Density-matrix conditions for a 12-site piece of the triangular lattice in the extended Hubbard model

The sites, with one orbital each, lie on a triangular grid:

           1
 2   3   4   5       6
   7       8   9  10  11
        12

The 16 nearest-neighbour bonds are 2–3–4–5, 8–9–10–11, 1–4, 1–5, 2–7, 3–7, 4–8, 5–8, 5–9, 6–10, 6–11 and 8–12. The Hamiltonian is H = −t Σ hᵢⱼ + U Σ nᵢ↑nᵢ↓ + V Σ (nᵢ − 1)(nⱼ − 1), where hᵢⱼ = Σσ (c†ᵢσ cⱼσ + h.c.) hops along a bond. Here t = −1, U = 2 and V = 1 on the bonds, so energies are in units of |t|.

We bound E₀, the lowest energy of this finite lattice model with 12 electrons and any spin, by minimizing ⟨H⟩ under conditions that every two-electron density matrix obeys. The dual solutions are verified in interval arithmetic.

Bounds are rounded outwards (lower ones down, upper ones up). Gaps, gains and their percentages come from the printed numbers.

The one-electron levels are −2.153, −1.711, −1.438, −1 (twice), −0.807, −0.413, 0.337, 0.863, 1.966, 2.186 and 3.169, so 12 free electrons close a shell below a gap of 0.394. The best determinant found gives E₀ ≤ −12.4819 and a Lanczos vector of spin 0 over 853,776 determinants gives E₀ ≤ −12.8963, a correlation energy of 0.4144.

Averaged over spin rotations and the four permutations of the sites that preserve H, the one- and two-electron density matrices have 2967 distinct entries, which fix ⟨H⟩ and are tied by ⟨Σnᵢ⟩ = 12 and ⟨c†c(Σnᵢ − 12)⟩ = 0. Condition D asks for ⟨A†A⟩ ≥ 0 for every combination A of products cc, which gives blocks of 78 singlet and 66 triplet pairs. Alone, it lets all 66 electron pairs take the ground state of two electrons with the one-body terms divided by 11, after the products of charges are expanded. That energy is at least −0.8913 for a singlet and −0.8911 for a triplet, so E₀ ≥ 16 + 66×(−0.8913) = −42.8258. This puts 6.68 electrons in one orbital.

Q does the same for c†c†, and G for c†c less a constant, with 144 charge and 144 spin operators. T1 and T2 ask for ⟨A†A + AA†⟩ ≥ 0 with A made of ccc or of c†cc, in which three-electron terms cancel. Here their terms lie on at most two sites or on one of the 22 connected triples. Symmetry splits the blocks further.

conditions | largest block | seconds | E₀ ≥ | gap/correlation energy
DQ | 57 | 8.7 | −16.646 | 905%
DG | 102 | 14 | −13.118 | 53%
DQG | 102 | 13 | −13.0235 | 31%
DQG + T1 | 130 | 16 | −13.0035 | 26%
DQG + T2 terms within a bond | 102 | 15 | −13.0235 | 31%
DQG + T2 terms on any two sites | 286 | 21 | −13.0217 | 30%
DQG + T1 + T2 | 400 | 49 | −12.9845 | 21%

The optima found violate the missing conditions by these lowest eigenvalues, for A with a unit vector of coefficients over distinct products of spin orbitals.

optimum | Q (singlet, triplet) | G (charge, spin) | T1 (spin ½, 3/2) | T2 (spin ½, 3/2)
D | −4.7, −4.7 | −28, −33 | −4.7, −2.2 | −24, −25
DQ | imposed | −2.6, −0.60 | −0.44, −0.44 | −2.5, −0.53
DG | −0.13, −0.025 | imposed | −0.10, −0.0049 | −0.068, −0.0041
DQG | imposed | imposed | −0.0062, −0.0042 | −0.0055, −0.0039
DQG + T1 | imposed | imposed | imposed | −0.0044, −0.0035

A most violated T2 operator at the DQG optimum has 6%, 72% and 22% of its weight on one, two and three sites. Of the 0.0390 that T1 and T2 gain together, T1 alone brings 51% and T2 within bonds 0%. Taking one block out of DQG lowers its unrounded bound by 3.478 for G's charge block, 0.106 for G's spin block, 0.068 for Q's singlets, 0.021 for D's singlets, 0.017 for Q's triplets and 0.009 for D's triplets. Some of the uncertified optimal moments compare with the symmetry-averaged trial state's as follows.

moment | DQ | DQG | all five | trial state
⟨n₁⟩ | 0.997 | 0.878 | 0.883 | 0.884
⟨n₂⟩ | 1.002 | 1.096 | 1.092 | 1.087
⟨n₃⟩ | 1.001 | 0.866 | 0.861 | 0.852
⟨n₄⟩ | 0.998 | 0.893 | 0.890 | 0.869
⟨n₅⟩ | 1.002 | 1.155 | 1.151 | 1.151
⟨n₁↑n₁↓⟩ | 0.031 | 0.122 | 0.131 | 0.145
⟨n₂↑n₂↓⟩ | 0.026 | 0.244 | 0.244 | 0.245
⟨n₃↑n₃↓⟩ | 0.099 | 0.136 | 0.140 | 0.138
⟨n₄↑n₄↓⟩ | 0.103 | 0.168 | 0.166 | 0.156
⟨n₅↑n₅↓⟩ | 0.044 | 0.290 | 0.297 | 0.308
⟨h₁₄⟩ | −0.200 | −0.597 | −0.583 | −0.522
⟨h₁₅⟩ | −0.207 | −1.400 | −1.422 | −1.503
⟨h₂₃⟩ | −0.147 | −0.586 | −0.577 | −0.546
⟨h₂₇⟩ | −0.166 | −1.722 | −1.729 | −1.768
⟨h₃₄⟩ | −0.940 | −1.416 | −1.444 | −1.513
⟨S₁·S₄⟩ | −0.025 | −0.030 | −0.028 | −0.016
⟨S₁·S₅⟩ | −0.032 | −0.261 | −0.261 | −0.271
⟨S₂·S₃⟩ | −0.015 | −0.030 | −0.025 | −0.021
⟨S₂·S₇⟩ | −0.028 | −0.378 | −0.376 | −0.384
natural occupation 5 | 1.101 | 1.932 | 1.943 | 1.958
natural occupation 6 | 1.085 | 1.856 | 1.865 | 1.924
natural occupation 7 | 0.978 | 0.235 | 0.206 | 0.096
natural occupation 8 | 0.888 | 0.062 | 0.061 | 0.045

As the electron number N varies, the first three rungs give these lower bounds.

N | best determinant | trial spin | E₀ ≤ | DQ | DG | DQG | last gap/correlation energy
8 | −10.904 | 0 | −11.211 | −14.772 | −11.318 | −11.301 | 29%
9 | −11.985 | 3/2 | −12.234 | −16.001 | −12.441 | −12.387 | 61%
10 | −12.585 | 1 | −12.850 | −16.603 | −13.105 | −13.011 | 61%
11 | −12.744 | 1/2 | −13.103 | −16.832 | −13.343 | −13.236 | 37%
12 | −12.4819 | 0 | −12.8963 | −16.646 | −13.118 | −13.0235 | 31%
13 | −11.875 | 1/2 | −12.199 | −15.299 | −12.414 | −12.356 | 48%
14 | −10.695 | 0 | −11.040 | −13.487 | −11.204 | −11.148 | 31%